Weighted clusters for the SU(3) Heisenberg model on the pendant-spin maple-leaf lattice, J = (1, 1, 1, 1)

SU(3) spins, each with three colours, sit on the infinite maple-leaf lattice with one extra site hanging from every site. Its 2D cell has twelve sites (A1 to A6, B1 to B6), and A6(0,−1) is A6 shifted by (0,−1) cells. Each cell's 21 bonds form four symmetry classes:
class 1, J₁ = 1: A1–A2, A1–A5, A2–A5, A3–A4, A3–A6, A4–A6 (making triangles)
class 2, J₂ = 1: A1–A6(0,−1), A2–A3, A4–A5(−1,0) (making dimers)
class 3, J₃ = 1: A1–A3(0,−1), A1–A4(1,0), A2–A4, A2–A6(0,−1), A3–A5, A5–A6(1,0) (making hexagons)
class 4, J₄ = 1: A1–B1, A2–B4, A3–B5, A4–B3, A5–B6, A6–B2 (to the pendant sites, making dimers)
H = Σ J Pᵢⱼ counts each bond once. Pᵢⱼ swaps two sites' colours. Bound the ground-state energy per site, e.

Bounds are rounded outwards (lower ones down, upper ones up). Unless stated otherwise, gaps and percentages come from the printed numbers.

Let p₁, p₂, p₃, p₄ be the means of ⟨P⟩ over each class. Then e = 0.5 p₁ + 0.25 p₂ + 0.5 p₃ + 0.5 p₄. The contents of Young diagrams with at most three rows show p₄ ≥ −1 on a bond and 2p₁ + p₂ + 2p₃ + p₄ ≥ −2 on a six-arm star (A1, A2, A5, B1, A3(0,−1), A4(1,0), A6(0,−1)). Multiplying by 0.25 and 0.25 and summing gives e ≥ −0.7500.

Any state bounds e from above. These repeat a unit along the given cell vectors, perhaps with commuting or disjoint gates on top, so that interval arithmetic can evaluate them on the infinite lattice.
optimized unit | repeated by | e ≤
24 unentangled spins | (1,2) (1,0) | 0.1028
two 10-site and four 1-site clusters | (1,2) (1,0) | −0.3040
two 10-site and four 1-site clusters joined by three 3-site and four 2-site gates | (1,2) (1,0) | −0.3663

For Anderson's cluster bound, spread one cell's total couplings, 6 for p₁, 3 for p₂, 6 for p₃ and 6 for p₄, over the matching terms in a cluster, to make an operator W. Averaged over its symmetry copies, ⟨W⟩ = 12e in the ground state, so e ≥ λ/12 for its lowest eigenvalue λ. The weights can be tuned, and other terms added with weights that cancel over equivalent places, since neither changes that average. These are five of 38 clusters tried with tuned weights, each the best trade-off of bound and simplicity in its size range, except IV, picked as a weaker contrast:
I, A1 with five of its six neighbours: A1, A3(0,−1), A6(0,−1), A2, A5, B1
II, A1 with its six neighbours and one further site: A1, A4(1,0), A5, A2, A6(0,−1), A3(0,−1), B1, B5(0,−1)
III, A1 with its six neighbours and two further sites: A1, A4(1,0), A5, A2, A6(0,−1), A3(0,−1), B1, A6(1,0), B5(0,−1)
IV, a class-1 triangle with six of its nine neighbours: A1, A2, A5, A3, A4(1,0), A6(0,−1), B1, B4, B6
V, a class-1 bond with its eight neighbours and one further site: A1, A2, A5, A6(0,−1), A3(0,−1), A4(1,0), A3, A4, B1, B4, B5(0,−1)

The table has certified lower bounds on e, with the number of free weights in brackets. The gap is from a row's best bound to the best trial state's energy, relative to 0.9496, that state's depth below the infinite-temperature energy 7/12.
cluster | sites | bonds by class | equal weights | tuned weights | added pair terms | added three-site terms | gap | seconds
I | 6 | 4+1+2+1 | −0.9515 | −0.8370 (4) | none free | −0.8369 (6) | 50% | 0.2
II | 8 | 4+2+3+2 | −0.8375 | −0.6490 (7) | −0.6375 (10) | −0.6235 (18) | 27% | 0.8
III | 9 | 5+2+4+2 | −0.9393 | −0.6490 (9) | −0.6292 (15) | −0.6153 (32) | 26% | 4
IV | 9 | 3+3+3+3 | −0.8341 | none free | none free | none free | 49% | 0.1
V | 11 | 5+3+5+3 | −0.7969 | −0.6234 (12) | −0.5986 (29) | not run | 24% | 17
On V, tuned weights close 40% of the gap from −0.7969 and added pair terms 5.8%. The 8 sites of II beat the 9 of IV by 0.2106.

Number the sites of V from 1 to 11. Each row's terms share its weight evenly.
for | terms | equal weight | mean in a ground state of that W | tuned weight
p₁ | 1–2 | 1.2 | 0.139 | 2.807
p₁ | 1–3 | 1.2 | −0.333 | 1.831
p₁ | 2–3 | 1.2 | 0.076 | 0.818
p₁ | 4–5 | 1.2 | −0.907 | 0.458
p₁ | 7–8 | 1.2 | −0.765 | 0.086
p₂ | 1–4 | 1 | 0.034 | 1.822
p₂ | 2–7 | 1 | −0.226 | 0.957
p₂ | 3–6 | 1 | −0.853 | 0.221
p₃ | 1–5 | 1.2 | 0.141 | 2.373
p₃ | 1–6 | 1.2 | −0.620 | 1.58
p₃ | 2–4 | 1.2 | −0.081 | 1.09
p₃ | 2–8 | 1.2 | −0.631 | 0.845
p₃ | 3–7 | 1.2 | −0.234 | 0.112
p₄ | 1–9 | 2 | −0.665 | 3.389
p₄ | 2–10 | 2 | −0.725 | 1.842
p₄ | 5–11 | 2 | −0.941 | 0.769
Equal weights let p₁ be −0.907 on 4–5 but 0.139 on the equivalent 1–2. Tuning gives these two terms the weights 0.46 and 2.8, and both means become −0.134 in a mixture of the tuned W's lowest states. For the Young diagrams [4,4,3], [5,3,3], [6,3,2], [5,4,2], [7,2,2], W's lowest levels are −7.4805, −7.4804, −7.3609, −7.3411, −7.0104, and no other sector goes below the least of them. With these rounded weights, interval Cholesky factorization proves W ≥ −7.4805, so e ≥ −0.6234.

That optimum still tells apart operators that the lattice makes equivalent. Added terms equalize the sets (a), (b) and (c) in turn, each the best of up to four tried, using five of the 17 further free weights.
set | added terms | mean just before its turn | weight
(a) | P on 1–11 | 0.457 | 0.422
(a) | P on 4–10 | −0.234 | −0.175
(a) | P on 6–9 | −0.406 | −0.247
(b) | P on 1–10 | 0.604 | 0.073
(b) | P on 3–9 | 0.255 | −0.164
(b) | P on 4–11 | 0.671 | 0.091
(c) | P on 2–11 | 0.214 | 0.224
(c) | P on 5–10 | −0.067 | −0.224
The 16 earlier weights are now 2.752, 1.696, 0.946, 0.437, 0.169, 1.905, 0.991, 0.104, 1.885, 1.912, 1.299, 0.8, 0.104, 3.695, 1.951, 0.354. With this rounding, W ≥ −7.2773, so e ≥ −0.6065, a gain of 0.0169. With unrounded weights, the three steps bring 68%, 19% and 13% of the gain. The table's −0.5986 comes from a separate certificate, with all 29 free weights tuned to seven decimals.

The best lower bound is the table's entry for V with added pair terms, whose certificate isn't printed. So −0.5986 ≤ e ≤ −0.3663, which is 0.4691 to 0.7014 below the unentangled state's 0.1028.
uncertified mean | optimum of cluster V | best trial state | difference × coefficient in e
p₁ | −0.1382 | −0.0211 | 0.0586
p₂ | −0.3163 | −0.0998 | 0.0541
p₃ | −0.2691 | −0.0315 | 0.1188
p₄ | −0.6316 | −0.6303 | 0.0007
The last column adds up to 0.2322, which differs from cluster V's gap of 0.2323 owing to rounding.

Retuning cluster III, without added terms, at other values of J₂ gives these bounds, beside its uncertified means:
J₂ | e ≥ | p₁ | p₂ | p₃ | p₄
0.25 | −0.6612 | −0.26 | 0.36 | −0.28 | −0.82
0.5 | −0.6454 | −0.27 | 0.15 | −0.28 | −0.79
0.75 | −0.6418 | −0.25 | −0.03 | −0.27 | −0.76
1.25 | −0.6669 | −0.18 | −0.40 | −0.18 | −0.73
1.5 | −0.7056 | −0.05 | −0.82 | −0.06 | −0.68
2 | −0.8109 | −0.0003 | −0.86 | −0.04 | −0.72